The lowest level of charges 8 and 7 in a plane at R = 0.05, by local energies

In atomic units and in the 2D continuum, one electron has h = −∇²/2 − 8/r₁ − 7/r₂, with the two centres fixed 0.05 apart. Bound its lowest energy E.

Final and intermediate bounds are rounded outwards (lower ones down, upper ones up), with their coefficients and those of P rounded in the safe direction. Gaps come from the printed bounds.

1. The united atom. Giving the centres 8/15 and 7/15 of the kinetic energy makes h an average of two atoms of charge 15, whose lowest level here has n = 1/2: E ≥ −15²/(1/2) = −450.

2. Separation. Put ξ = (r₁ + r₂)/0.05, η = (r₂ − r₁)/0.05, x = (1 − η)/2 and ψ = (ξ + c)^σ·e^(βη − pξ)P(x), with σ = 0.75/(2p) − 1/2. Then hψ/ψ + 2p²/0.05² = (GP/P − f)/(2r₁r₂), where y = 1/(ξ + c),
f = σ[2pc + σ − 2(p(c² − 1) + c(σ − 1/2))y + (σ − 1)(c² − 1)y²] and GP = x(1 − x)(4(p² − β²)P + 4βP′ − P″) + (1 − 2x)((β − 0.05)P − (1/2)P′).
By Barta's inequality, P > 0 and GP ≥ P·max f prove that h is at least −2p²/R², with R the distance between the centres. P comes from the power series, and a polynomial is nonnegative on [0, 1] if its coefficients' running sums are.
At p = 0.632, σ = 0.75/1.264 − 1/2 ≈ 0.093354, and c = 1.2 gives f ≤ 0.1504 + 0.0392y − 0.0372y² ≤ 0.1606 for 0 < y ≤ 1/2.2.
With β = 0.1, P = 1 − 0.23x + 0.38x² has GP − 0.1606P = 0.0044 + 0.021134x − 0.01899408x² + 0.60819456x³ − 0.59192448x⁴, with running sums 0.0044, 0.025534, 0.00653992, 0.61473448, 0.02281.
So E ≥ −2·0.632²/0.05² ≥ −319.540.
At p = 0.6168, σ = 0.75/1.2336 − 1/2 ≈ 0.10798, and c = 1.22 gives f ≤ 0.17417 + 0.03823y − 0.04704y² ≤ 0.18194 for 0 < y ≤ 1/2.22.
With β = 0.1, P = 1 − 0.264x + 0.349x² − 0.015x³ + 0.031x⁴ has GP − 0.18194P = 0.00006 + 0.00000112x + 0.00069697456x² + 0.00920347248x³ + 0.02164595856x⁴ + 0.01546137216x⁵ − 0.04593483776x⁶, with running sums 0.00006, 0.00006112, 0.00075809456, 0.00996156704, 0.0316075256, 0.04706889776, 0.00113406.
So E ≥ −2·0.6168²/0.05² ≥ −304.354.
At p = 0.6162, σ = 0.75/1.2324 − 1/2 ≈ 0.10857, and c = 1.22 gives f ≤ 0.17503 + 0.03835y − 0.04726y² ≤ 0.18281 for 0 < y ≤ 1/2.22.
With β = 0.1, P = 1 − 0.2657x + 0.3473x² − 0.0157x³ + 0.0311x⁴ + 0.0012x⁵ has GP − 0.18281P = 0.00004 + 0.000217377x − 0.000214426232x² + 0.00048549988x³ − 0.00016833388x⁴ + 0.048578924768x⁵ − 0.046736411824x⁶ − 0.001774571712x⁷, with running sums 0.00004, 0.000257377, 0.000042950768, 0.000528450648, 0.000360116768, 0.048939041536, 0.002202629712, 0.000428058.
So E ≥ −2·0.6162²/0.05² ≥ −303.762.
At p = 0.6158, σ = 0.75/1.2316 − 1/2 ≈ 0.10896, and c = 1.22 gives f ≤ 0.17560 + 0.03843y − 0.04741y² ≤ 0.18339 for 0 < y ≤ 1/2.22.
With β = 0.1, P = 1 − 0.2668x + 0.3463x² − 0.0162x³ + 0.0307x⁴ + 0.001x⁵ + 0.0013x⁶ has GP − 0.18339P = 0.00001 + 0.000007012x + 0.000087955192x² + 0.000900639136x³ − 0.000569051x⁴ + 0.001040338464x⁵ + 0.003784487768x⁶ − 0.002806948432x⁷ − 0.001919890128x⁸, with running sums 0.00001, 0.000017012, 0.000104967192, 0.001005606328, 0.000436555328, 0.001476893792, 0.00526138156, 0.002454433128, 0.000534543.
So E ≥ −2·0.6158²/0.05² ≥ −303.368.

3. The reverse inequality. If GP ≤ fP everywhere, ψ is a trial state with energy at most −2p²/0.05². With c = 1.22, p = 0.6116 gives f ≥ 0.181649 + 0.039206y − 0.049008y² ≥ 0.18164.
With β = 0.1, P = 1 − 0.26328x + 0.34077x² − 0.01562x³ + 0.02969x⁴ + 0.00089x⁵ + 0.0012x⁶ + 0.00005x⁷ has GP − 0.18164P = −0.0000255808x + 0.0000156589728x² + 0.000007844672x³ − 0.0000650101536x⁴ − 0.0001789111456x⁵ − 0.000161053312x⁶ + 0.0000348456544x⁷ − 0.001819650976x⁸ − 0.000072810912x⁹, with running sums 0, −0.0000255808, −0.0000099218272, −0.0000020771552, −0.0000670873088, −0.0002459984544, −0.0004070517664, −0.000372206112, −0.002191857088, −0.002264668.
So E ≤ −2·0.6116²/0.05² ≤ −299.243.

Result: −303.368 ≤ E ≤ −299.243. Relative to the trial state's total binding, 299.243, the gaps are 50.4% (united atom), 6.8% (P of degree 2), 1.7% (P of degree 4), 1.5% (P of degree 5) and 1.4% (P of degree 6). Numerical separation gives −303.144 (uncertified), 0.224 above the lower bound and 3.901 below the upper. At p = 0.6158, the best functions of ξ and η would have max f ≈ 0.183215 and min GP/P ≈ 0.183677 (uncertified), where the proof has 0.18339 for both.
With the centres' own energy 56/0.05, the total lies between 816.632 and 820.757, at least 944.632 above the separated limit −128.

Second case. One electron has h = −∇²/2 − 8/r₁ − 7/r₂, with the two centres fixed 0.1 apart.

1. The united atom. As in the last case.

2. Separation. Put ξ = (r₁ + r₂)/0.1, η = (r₂ − r₁)/0.1, x = (1 − η)/2 and ψ = (ξ + c)^σ·e^(βη − pξ)P(x), with σ = 1.5/(2p) − 1/2. Then hψ/ψ + 2p²/0.1² = (GP/P − f)/(2r₁r₂), where y = 1/(ξ + c),
f = σ[2pc + σ − 2(p(c² − 1) + c(σ − 1/2))y + (σ − 1)(c² − 1)y²] and GP = x(1 − x)(4(p² − β²)P + 4βP′ − P″) + (1 − 2x)((β − 0.1)P − (1/2)P′).
At p = 1.2, σ = 1.5/2.4 − 1/2 = 0.125, and c = 1 gives f ≤ 0.316 + 0.094y ≤ 0.363 for 0 < y ≤ 1/2.
With β = 0.3, P = 1 − 0.4x + 1.4x² has GP − 0.363P = 0.037 − 0.0148x + 1.8118x² + 5.8x³ − 7.56x⁴, with running sums 0.037, 0.0222, 1.834, 7.634, 0.074.
So E ≥ −2·1.2²/0.1² = −288.
At p = 1.09, σ = 1.5/2.18 − 1/2 ≈ 0.18807, and c = 1.1 gives f ≤ 0.4864 + 0.0430y − 0.0320y² ≤ 0.4997 for 0 < y ≤ 1/2.1.
With β = 0.3, P = 1 − 0.6x + 0.95x² − 0.04x³ + 0.26x⁴ has GP − 0.4997P = 0.0003 + 0.00222x + 0.027445x² + 0.016208x³ + 1.141602x⁴ − 0.03428x⁵ − 1.142024x⁶, with running sums 0.0003, 0.00252, 0.029965, 0.046173, 1.187775, 1.153495, 0.011471.
So E ≥ −2·1.09²/0.1² = −237.62.
At p = 1.0718, σ = 1.5/2.1436 − 1/2 ≈ 0.19976, and c = 1.11 gives f ≤ 0.51521 + 0.03377y − 0.03710y² ≤ 0.52290 for 0 < y ≤ 1/2.11.
With β = 0.2, P = 1 − 0.8458x + 1.0234x² − 0.2723x³ + 0.247x⁴ − 0.0178x⁵ + 0.0289x⁶ has GP − 0.52290P = 0.00006978x + 0.000132452032x² + 0.000756848432x³ − 0.000032957872x⁴ + 0.000934004528x⁵ + 0.067264639792x⁶ + 0.062615478832x⁷ − 0.128172105744x⁸, with running sums 0, 0.00006978, 0.000202232032, 0.000959080464, 0.000926122592, 0.00186012712, 0.069124766912, 0.131740245744, 0.00356814.
So E ≥ −2·1.0718²/0.1² ≥ −229.752.

3. The reverse inequality. If GP ≤ fP everywhere, ψ is a trial state with energy at most −2p²/0.1². With c = 1.11, p = 1.0606 gives f ≥ 0.530643 + 0.032688y − 0.038120y² ≥ 0.53064.
With β = 0.2, P = 1 − 0.86128x + 0.9867x² − 0.28201x³ + 0.22498x⁴ − 0.02442x⁵ + 0.02235x⁶ − 0.0017x⁷ has GP − 0.53064P = −0.0000129408x − 0.0000423928832x² + 0.0000404817312x³ − 0.0001470346224x⁴ − 0.0000680200144x⁵ − 0.000099470336x⁶ − 0.0008799908912x⁷ − 0.094504721032x⁸ + 0.007377132048x⁹, with running sums 0, −0.0000129408, −0.0000553336832, −0.000014851952, −0.0001618865744, −0.0002299065888, −0.0003293769248, −0.001209367816, −0.095714088848, −0.0883369568.
So E ≤ −2·1.0606²/0.1² ≤ −224.974.

Result: −229.752 ≤ E ≤ −224.974. Relative to the trial state's total binding, 224.974, the gaps are 100% (united atom), 28.0% (P of degree 2), 5.6% (P of degree 4) and 2.1% (P of degree 6). Numerical separation gives −229.151 (uncertified). At p = 1.0718, the best functions of ξ and η would have max f ≈ 0.522789 and min GP/P ≈ 0.525913 (uncertified), where the proof has 0.52290 for both.
With the centres' own energy 56/0.1, the total lies between 330.248 and 335.026, at least 458.248 above the separated limit −128.

Third case. One electron has h = −∇²/2 − 8/r₁ − 7/r₂, with the two centres fixed 0.15 apart.

1. The united atom. As in the last case.

2. Separation. Put ξ = (r₁ + r₂)/0.15, η = (r₂ − r₁)/0.15, x = (1 − η)/2 and ψ = (ξ + c)^σ·e^(βη − pξ)P(x), with σ = 2.25/(2p) − 1/2. Then hψ/ψ + 2p²/0.15² = (GP/P − f)/(2r₁r₂), where y = 1/(ξ + c),
f = σ[2pc + σ − 2(p(c² − 1) + c(σ − 1/2))y + (σ − 1)(c² − 1)y²] and GP = x(1 − x)(4(p² − β²)P + 4βP′ − P″) + (1 − 2x)((β − 0.15)P − (1/2)P′).
At p = 1.9, σ = 2.25/3.8 − 1/2 ≈ 0.092105, and c = 1 gives f ≤ 0.36 + 0.08y ≤ 0.4 for 0 < y ≤ 1/2.
With β = 0.5, P = 1 − 0.1x + 4.1x² has GP − 0.4P = 0.145x + 18.081x² + 37.178x³ − 55.104x⁴, with running sums 0, 0.145, 18.226, 55.404, 0.3.
So E ≥ −2·1.9²/0.15² = −2888/9 ≥ −320.89.
At p = 1.55, σ = 2.25/3.1 − 1/2 ≈ 0.22581, and c = 1 gives f ≤ 0.751 + 0.124y ≤ 0.813 for 0 < y ≤ 1/2.
With β = 0.5, P = 1 − 0.93x + 1.85x² − 0.03x³ + 1.06x⁴ has GP − 0.813P = 0.002 + 0.00059x + 0.06215x² − 0.03531x³ + 8.96342x⁴ + 0.1629x⁵ − 9.1266x⁶, with running sums 0.002, 0.00259, 0.06474, 0.02943, 8.99285, 9.15575, 0.02915.
So E ≥ −2·1.55²/0.15² = −1922/9 ≥ −213.56.
At p = 1.5, σ = 2.25/3 − 1/2 = 0.25, and c = 1 gives f ≤ 0.813 + 0.125y ≤ 0.876 for 0 < y ≤ 1/2.
With β = 0.6, P = 1 − 0.86x + 1.36x² + 0.02x³ + 0.67x⁴ + 0.29x⁵ + 0.25x⁶ has GP − 0.876P = 0.004 + 0.02236x + 0.01504x² − 0.03332x³ + 0.04918x⁴ + 0.23546x⁵ + 5.8797x⁶ − 4.1274x⁷ − 1.89x⁸, with running sums 0.004, 0.02636, 0.0414, 0.00808, 0.05726, 0.29272, 6.17242, 2.04502, 0.15502.
So E ≥ −2·1.5²/0.15² = −200.

3. The reverse inequality. If GP ≤ fP everywhere, ψ is a trial state with energy at most −2p²/0.15². With c = 1, p = 1.41 gives f ≥ 0.9287 + 0.1204y ≥ 0.928.
With β = 0.6, P = 1 − 0.95x + 0.95x² − 0.22x³ + 0.25x⁴ + 0.02x⁵ + 0.04x⁶ + 0.01x⁷ has GP − 0.928P = −0.003 − 0.0135x − 0.00828x² − 0.00028x³ − 0.007008x⁴ − 0.153732x⁵ − 0.213972x⁶ + 0.171468x⁷ − 0.372372x⁸ − 0.065124x⁹, with running sums −0.003, −0.0165, −0.02478, −0.02506, −0.032068, −0.1858, −0.399772, −0.228304, −0.600676, −0.6658.
So E ≤ −2·1.41²/0.15² = −176.72.

Result: −200 ≤ E ≤ −176.72. Relative to the trial state's total binding, 176.72, the gaps are 155% (united atom), 81.6% (P of degree 2), 20.8% (P of degree 4) and 13.2% (P of degree 6). Numerical separation gives −191.33 (uncertified). At p = 1.5, the best functions of ξ and η would have max f ≈ 0.8707 and min GP/P ≈ 0.9474 (uncertified), where the proof has 0.876 for both.
With the centres' own energy 56/0.15, the total lies between 173.33 and 196.62, at least 301.33 above the separated limit −128.